Weighted Anderson clusters for a spin-½ Heisenberg strip with five sites and two triangles per cell

Each cell n ∈ ℤ has spins aₙ, bₙ, cₙ, dₙ and fₙ of length ½ (ħ = 1), and

H = Σₙ [0.25 (aₙ·bₙ + bₙ·cₙ) − aₙ·cₙ − bₙ·dₙ − bₙ·fₙ + 2 (cₙ·aₙ₊₁ + dₙ·fₙ)].

Bound the ground-state energy per cell, e, by sharing each coupling among its copies in a finite cluster, equally and then optimally.

Gaps come from the printed, rounded bounds.

If the translates of K add up to H, then e is at least K's lowest level. All bounds are verified and rounded outwards. On the consecutive sites a₁, b₁, c₁, d₁, f₁, a₂ (written a₁…a₂), equal shares give

K = (1/4) (a₁·b₁ + b₁·c₁) − a₁·c₁ − b₁·d₁ − b₁·f₁ + 2 (c₁·a₂ + d₁·f₁).

The sectors of K begin at −(15 + √129)/8 ≈ −3.295 for total spin 0 (5 multiplets), −3.008 for 1 (9), −1.506 for 2 (5) and 0.375 for 3 (1). So e ≥ −3.295.

On a₁…b₂, equal shares give

K = (1/8) (a₁·b₁ + a₂·b₂) + (1/4) b₁·c₁ − a₁·c₁ − b₁·d₁ − b₁·f₁ + 2 (c₁·a₂ + d₁·f₁).

The sectors of K begin at −3.2084 for total spin ½ (14 multiplets), −3.041 for 3/2 (14), −1.540 for 5/2 (6) and 0.375 for 7/2 (1). So e ≥ −3.209.

The lowest multiplet has ⟨a₁·b₁⟩ = −0.70 and ⟨a₂·b₂⟩ = −0.04. To first order, moving part of a positive coupling to a copy with a higher mean raises the level. Optimizing and rounding gives

K = −0.1 a₁·b₁ + 0.35 a₂·b₂ + 0.25 b₁·c₁ − a₁·c₁ − b₁·d₁ − b₁·f₁ + 2 c₁·a₂ + 2 d₁·f₁.

The sectors of K begin at −3.110 for total spin ½, −3.1124 for 3/2, −1.612 for 5/2 and 0.375 for 7/2. So e ≥ −3.113. This cluster's −3.111 in the table below uses the shares before rounding.

Matrix-product states of bond dimension χ give e ≤ −2.211 (χ = 2), −3.066 (χ = 4), −3.0705 (χ = 8), −3.0710 (χ = 16), −3.0711 (χ = 32) and −3.0712 (χ = 48). For 15 of the 33 clusters tried, picked by their results, the table has the lower bound with equal shares, that level's total spin, and the bound with optimized shares. A gap is the distance to −3.0712 as a fraction of |e| ≈ 3.0712.

cluster | spins | states | equal shares | total spin | gap | optimized | gap | time
a₁…a₂ | 6 | 64 | −3.295 | 0 | 7.3% | −3.295 | 7.3% | 0.01 s
a₁…b₂ | 7 | 128 | −3.209 | ½ | 4.5% | −3.111 | 1.3% | 0.02 s
a₁…c₂ | 8 | 256 | −3.254 | 0 | 6.0% | −3.111 | 1.3% | 0.02 s
b₁…d₂ | 8 | 256 | −3.325 | 0 | 8.3% | −3.111 | 1.3% | 0.03 s
c₁…f₂ | 8 | 256 | −3.295 | 0 | 7.3% | −3.295 | 7.3% | 0.02 s
d₁…a₃ | 8 | 256 | −3.295 | 0 | 7.3% | −3.295 | 7.3% | 0.02 s
f₁…b₃ | 8 | 256 | −3.209 | degenerate | 4.5% | −3.111 | 1.3% | 0.03 s
c₁…a₃ | 9 | 512 | −3.111 | ½ | 1.3% | −3.111 | 1.3% | 0.02 s
b₁…a₃ | 10 | 1024 | −3.117 | 0 | 1.5% | −3.111 | 1.3% | 0.07 s
a₁…a₃ | 11 | 2048 | −3.179 | ½ | 3.5% | −3.086 | 0.48% | 0.07 s
b₁…b₃ | 11 | 2048 | −3.103 | ½ | 1.0% | −3.103 | 1.0% | 0.06 s
c₁…c₃ | 11 | 2048 | −3.179 | ½ | 3.5% | −3.086 | 0.48% | 0.08 s
a₁…b₃ | 12 | 4096 | −3.153 | 0 | 2.7% | −3.084 | 0.42% | 0.4 s
a₁…c₃ | 13 | 8192 | −3.193 | ½ | 4.0% | −3.0790 | 0.25% | 1 s
f₁…c₄ | 14 | 16384 | −3.193 | degenerate | 4.0% | −3.0790 | 0.25% | 6 s

So −3.0790 ≤ e ≤ −3.0712. The lower bound comes from the row a₁…c₃, by a separate certificate that is not printed. The cluster c₁…f₂, which cuts b₁·c₁, a₁·c₁, b₁·d₁, b₁·f₁ on the left and c₂·a₃ on the right, leaves an optimized gap of 0.2238, which is 5.6 times the 0.0398 of a₁…c₂, which cuts c₀·a₁ on the left and b₂·d₂, b₂·f₂, c₂·a₃ on the right. On c₁…c₃ optimizing gains 0.093. With the rest kept equal, reweighting aₙ·bₙ and bₙ·cₙ alone recovers 80% of the unrounded gain; aₙ·cₙ alone, 10%; cₙ·aₙ₊₁ and dₙ·fₙ alone, 12% (separate gains need not add up).

On a₁…c₃, the rounded shares below, listed from left to right, prove e ≥ −3.0791. This cluster's −3.0790 in the table above uses the shares before rounding. At the optimum, some state of the lowest level gives all copies of a term one mean. The means are uncertified.

term | copies' means at equal shares | new shares | common mean at the optimum | trial state
aₙ·bₙ | −0.72, −0.05, −0.14 | −0.03, 0.11, 0.17 | −0.138 | −0.123
bₙ·cₙ | −0.14, −0.05, −0.72 | 0.16, 0.12, −0.03 | −0.137 | −0.123
aₙ·cₙ | 0.12, 0.06, 0.12 | −0.23, −0.54, −0.23 | 0.100 | 0.088
bₙ·dₙ | 0.00, 0.00 | −0.13, −0.87 | 0.000 | 0.000
bₙ·fₙ | 0.00, 0.00 | −0.13, −0.87 | 0.000 | 0.000
cₙ·aₙ₊₁ | −0.72, −0.72 | 1, 1 | −0.705 | −0.711
dₙ·fₙ | −0.75, −0.75 | 1, 1 | −0.750 | −0.750

Periodic rings have the uncertified energies per cell −3.1103 for 2 cells (below [−3.0790, −3.0712]) and −3.0594 for 3 (above).

With coupling J on cₙ·aₙ₊₁ and dₙ·fₙ, the cluster a₁…b₂ has these rounded best shares. The upper bounds use χ ≤ 16.

J | equal-share bound | shares of aₙ·bₙ | e ≥ | e ≤
0.5 | −1.093 | 0, 0.25 | −1.069 | −1.024
1 | −1.775 | −0.1, 0.35 | −1.705 | −1.652
3 | −4.678 | −0.05, 0.3 | −4.577 | −4.545
4 | −6.160 | −0.05, 0.3 | −6.060 | −6.033